Choosing moments to bound the energy of a C₁₀H₁₀ hydrocarbon with one pentagon in the extended Hubbard model

The molecule is C₁₀H₁₀, with the SMILES C=CC=CC=C1C=CC=C1. Its 10 carbons, numbered in that order, have one π orbital each, and the 10 bonds are 1–2–…–10 and 6–10. The Hamiltonian is H = −t Σ hᵢⱼ + U Σ nᵢ↑nᵢ↓ + V Σ (nᵢ − 1)(nⱼ − 1), where hᵢⱼ = Σσ (c†ᵢσ cⱼσ + h.c.) hops along a bond. Here t = 1, U = 8 and V = 1 on the bonds, so energies are in units of t.

E₀ is the lowest energy of this finite lattice model with 10 π electrons. Which of 10 families of constraints raise a lower bound on it most?

Bounds are rounded outwards (lower ones down, upper ones up), and in the table of candidates, shares between 1.5% and 2% are rounded down. Unless stated otherwise, gaps and percentages come from the printed numbers.

The Hückel levels are −2.172, −1.716, −1.182, −0.618 (twice), 0.120, 0.940, 1.618 (twice) and 2.010, so 10 free electrons close a shell below a gap of 0.738, at a total of −12.61. With the interaction, the best determinant found, which breaks spin symmetry with |n↑ − n↓| up to 0.96, gives E₀ ≤ −2.533, and a Lanczos vector of spin 0 over 63,504 determinants gives E₀ ≤ −3.576. Their difference, 1.043, serves as the correlation energy.

A ground state makes the matrix ⟨A†B⟩ positive semidefinite for A, B in any list of operators, and has ⟨A†(Σnᵢ − 10)⟩ = 0, so the least ⟨H⟩ under these conditions is a lower bound. The first list has 1, cᵢσ, nᵢ, nᵢ↑nᵢ↓, cᵢ↑cᵢ↓, the spins Sᵢ and their adjoints. Averaging over spin rotations and the symmetry (7↔10, 8↔9) leaves 231 unknown moments, and the bound is −12.356. No state has the optimal moments found. They make atom 2 empty, single and double with probabilities p₀ = 0.000, p₁ = 1.000 and p₂ = 0.000, for which Cauchy–Schwarz limits √(⟨h₁₂⟩² + ⟨h₂₃⟩²) to √(8p₁)(√p₀ + √p₂) = 0.00, yet they have √(1.709² + 1.006²) = 1.98.

At atom 6 the equations of motion are
  [c₆↑, H] = −c₅↑ − c₇↑ − c₁₀↑ + 8n₆↓c₆↑ + φc₆↑,
  [n₆↓c₆↑, H] = 8n₆↓c₆↑ + φn₆↓c₆↑ − (n₆↓c₅↑ − S⁻₆c₅↓ + c†₅↓c₆↑c₆↓) − (n₆↓c₇↑ − S⁻₆c₇↓ + c†₇↓c₆↑c₆↓) − (n₆↓c₁₀↑ − S⁻₆c₁₀↓ + c†₁₀↓c₆↑c₆↓),
where φ = (n₅ − 1) + (n₇ − 1) + (n₁₀ − 1) is the potential of the other atoms.
They suggest some of these 10 candidates, each taken together with adjoints, spin-rotated images and i ↔ j:
- Hubbard operators: nᵢ↓cᵢ↑ on the 10 atoms
- bond hops: c†ᵢσ cⱼσ′ on the 10 bonds
- spin-dressed electrons: Sᶻᵢcⱼ↑ + S⁻ᵢcⱼ↓ on the 10 bonds
- charge-dressed electrons: nᵢcⱼ↑ on the 10 bonds
- pair-dressed holes: c†ⱼ↓cᵢ↑cᵢ↓ on the 10 bonds
- electron triples: cᵢ↑cᵢ↓cⱼ↑ on the 10 bonds
- exchange operators: Sᵢ·Sⱼ on the 10 bonds
- distant spin dressings: Sᶻᵢcₖ↑ + S⁻ᵢcₖ↓ on the 11 pairs i, k two bonds apart
- distant hops: c†ᵢσ cₖσ′ on the 11 pairs i, k two bonds apart
- three-site density matrices: ρ ⪰ 0 on the 11 connected triples

Each round tries every candidate left. The table gives the share of the remaining gap that it closes, and the best is kept. A row ends when its family is kept. We stop after six rounds. Figures for sets whose bounds aren't printed use unrounded values.

candidate | round 1 | round 2 | round 3 | round 4 | round 5 | round 6
Hubbard operators | 82% | 32% | 13% | 34%
bond hops | 86% | 34%
spin-dressed electrons | 0% | 29% | 22%
charge-dressed electrons | 74% | 9% | 0% | 1% | 6% | 10%
pair-dressed holes | 57% | 2% | 0% | 1.5% | 7% | 11%
electron triples | 0% | 23% | 10% | 8% | 0.2% | 0.1%
exchange operators | 0% | 11% | 9% | 0.3% | 0.1% | 0.2%
distant spin dressings | 0% | 16% | 13% | 17% | 27%
distant hops | 3% | 15% | 20% | 15% | 5% | 2%
three-site density matrices | 88%

round | added | moments | largest block | seconds for the kept set | E₀ ≥ | gap/correlation energy
1 | three-site density matrices | 795 | 16 | 1.3 | −4.591 | 97%
2 | bond hops | 991 | 31 | 1.9 | −4.243 | 64%
3 | spin-dressed electrons | 1142 | 31 | 2.5 | −4.099 | 50%
4 | Hubbard operators | 1257 | 31 | 3.0 | −3.920 | 33%
5 | distant spin dressings | 1703 | 46 | 5.8 | −3.828 | 24%
6 | pair-dressed holes | 2232 | 61 | 9.2 | −3.800 | 21%

The spin-dressed electrons work together with the three-site density matrices: they raise the bound by under 0.001 in round 1, but by 0.299 in round 2. Once the three-site density matrices are in, the gain from bond hops falls from 7.579 to 0.348. Leaving one family out of the final set multiplies its gap by 1.35 (three-site density matrices), 1.02 (bond hops), 1.84 (spin-dressed electrons), 1.89 (Hubbard operators), 1.43 (distant spin dressings) and 1.13 (pair-dressed holes).

Here are some uncertified moments of the optima found, beside the symmetry-averaged trial state's.

moment | round 1 | round 2 | round 6 | trial state
⟨n₅⟩ | 1.000 | 1.000 | 0.999 | 0.999
⟨n₁↑n₁↓⟩ | 0.033 | 0.030 | 0.029 | 0.031
⟨n₂↑n₂↓⟩ | 0.057 | 0.052 | 0.049 | 0.046
⟨n₃↑n₃↓⟩ | 0.054 | 0.049 | 0.047 | 0.044
⟨n₄↑n₄↓⟩ | 0.052 | 0.049 | 0.049 | 0.045
⟨n₅↑n₅↓⟩ | 0.061 | 0.048 | 0.048 | 0.045
⟨h₁₂⟩ | 0.842 | 0.799 | 0.823 | 0.903
⟨h₂₃⟩ | 0.782 | 0.726 | 0.648 | 0.516
⟨h₃₄⟩ | 0.840 | 0.816 | 0.793 | 0.831
⟨h₄₅⟩ | 0.817 | 0.734 | 0.694 | 0.542
⟨h₅₆⟩ | 0.931 | 0.805 | 0.773 | 0.830
⟨S₁·S₂⟩ | −0.483 | −0.486 | −0.525 | −0.606
⟨S₂·S₃⟩ | −0.380 | −0.391 | −0.342 | −0.238
⟨S₃·S₄⟩ | −0.429 | −0.467 | −0.469 | −0.528
⟨S₄·S₅⟩ | −0.413 | −0.388 | −0.374 | −0.260

The mean occupations per one-electron orbital, each rounded on its own, are:

level | round 1 | round 2 | round 6 | trial state
−2.172 | 1.867 | 1.794 | 1.651 | 1.630
−1.716 | 1.704 | 1.660 | 1.607 | 1.580
−1.182 | 1.627 | 1.545 | 1.512 | 1.453
−0.618 | 1.320 | 1.298 | 1.322 | 1.310
0.120 | 0.859 | 0.873 | 0.835 | 0.813
0.940 | 0.478 | 0.542 | 0.544 | 0.604
1.618 | 0.310 | 0.352 | 0.419 | 0.453
2.010 | 0.207 | 0.287 | 0.370 | 0.395

With the multipliers checked in interval arithmetic, the families kept give −3.800 ≤ E₀ ≤ −3.576. For other values of V, here is the bracket with the first list and Hubbard operators, and the share of it that one more family closes.

V | 0 | 2 | 4 | 8
E₀ ≤ | −3.198 | −4.050 | −5.593 | −27.717
E₀ ≥ | −4.292 | −6.408 | −11.175 | −35.393
bond hops | 2% | 52% | 75% | 38%
spin-dressed electrons | 58% | 27% | 5% | 2%
charge-dressed electrons | 17% | 54% | 63% | 30%
pair-dressed holes | 5% | 3% | 1% | 4%
electron triples | 0% | 4% | 9% | 10%
exchange operators | 0% | 0% | 0% | 0%
distant spin dressings | 20% | 15% | 4% | 1%
distant hops | 0% | 1% | 3% | 1%
three-site density matrices | 45% | 66% | 58% | 58%